The spin of four strongly repelling electrons on an eight-dot piece of the triangular lattice

The dots, with one orbital each, lie on a triangular grid:

 1   2   3   4
   5       6   7   8

The 10 nearest-neighbour bonds are 1–2–3–4, 6–7–8, 1–5, 2–5, 3–6, 4–6 and 4–7. The Hamiltonian is H = −t Σ hᵢⱼ + U Σ nᵢ↑nᵢ↓, where hᵢⱼ = Σσ (c†ᵢσ cⱼσ + h.c.) hops along a bond. Here t = 1, so energies are in units of t.

This finite Hubbard model holds four electrons, and E(S) is its lowest energy with total spin S. Which spin does the ground state have at large U, and from which U on can that be proved?

Each U that suffices for the proof is rounded up, as are bounds marked ≤. Ratios come from the printed numbers.

The one-electron levels are −2.7633, −2.0351, −0.7487, 0.2800, 1 (twice), 1.2825 and 1.9847. The fully polarized state fills the lowest four, for an energy of −5.2671 at any U. Let T be the hopping, P project on states with no doubly occupied dot, and Q = 1 − P. At U = ∞ only PTP is left.

S | multiplets in P | in Q | lowest of T | lowest of PTP
0 | 140 | 196 | −9.5968 | −6.1453
1 | 210 | 168 | −8.3104 | −6.0038
2 | 70 | 0 | −5.2671 | −5.2671

The singlet wins at U = ∞, and since that state feels no repulsion, its energy E* ≈ −6.1453 is an upper bound at every U. For another spin, let γ be the height of PTP above E*, and κ the depth of T below E*, so that Q(H − E*)Q ≥ U − κ. With B = QTP, the Schur complement shows that this spin lies above E* once U > κ + ‖B(PTP − E*)⁻¹B†‖, and more crudely once U > κ + ‖B‖²/γ. For S = 1 the crude value is about 2.1651 + 12.58/0.1415. Keeping all of QHQ gives the exact U at which the spin passes E*. Each value is rounded up and verified (0.1 s in all), and covers every larger U. S = 2 has no states in Q, and stays above E*.

S | κ | γ | ‖B‖² | U that suffices: crude | with the resolvent | with all of QHQ
1 | 2.1651 | 0.1415 | 12.58 | 91.1 | 72.3 | 67.2

So the ground state is a singlet for every U ≥ 67.2. The crude test asks for 1.36 times that, and the resolvent for 1.08 times. The singlet's own energy is lower at finite U, and an upper bound found at one U holds for all smaller U. Using it in place of E* extends the proof a step at a time.

from U | E(0) ≤ | first other spin to reach it | proved down to U
67.2 | −6.3435 | 1 | 26.5
26.5 | −6.6264 | 1 | 13.1
13.1 | −7.0375 | 1 | 6.37
6.37 | −7.6567 | 1 | 2.27
2.27 | −8.5927 | none | 0

Together these prove S = 0 for all U ≥ 0. Uncertified values of E(S) − E*, for the spins that depend on U, are:

U | S = 0 | S = 1
2 | −2.542 | −1.571
5 | −1.744 | −1.046
10 | −1.104 | −0.620
20 | −0.621 | −0.293
50 | −0.264 | −0.046
100 | −0.134 | 0.045
200 | −0.068 | 0.093

Other electron numbers N < 8 go the same way. Near ties at U = ∞ are left undecided.

N | E* | other S | κ | γ | ‖B‖² | U with the resolvent | with all of QHQ
2 | −4.8353 (S = 0) | 1 | −0.0369 | 0.0369 | 0.00 | 0 | 0
3 | −5.9534 (S = 1/2) | 3/2 | −0.4063 | 0.4063 | 0.00 | 0 | 0
5 | −5.9224 (S = 1/2) | 3/2 | 2.1080 | 0.7706 | 12.53 | 16.8 | 12.1
5 | the same | 5/2 | −1.6553 | 1.6553 | 0.00 | 0 | 0
6 | −4.616 (S = 0 or 1, within 0.01) | – | – | – | – | – | –
7 | −2.553 (S = 1/2 or 3/2, within 0.01) | – | – | – | – | – | –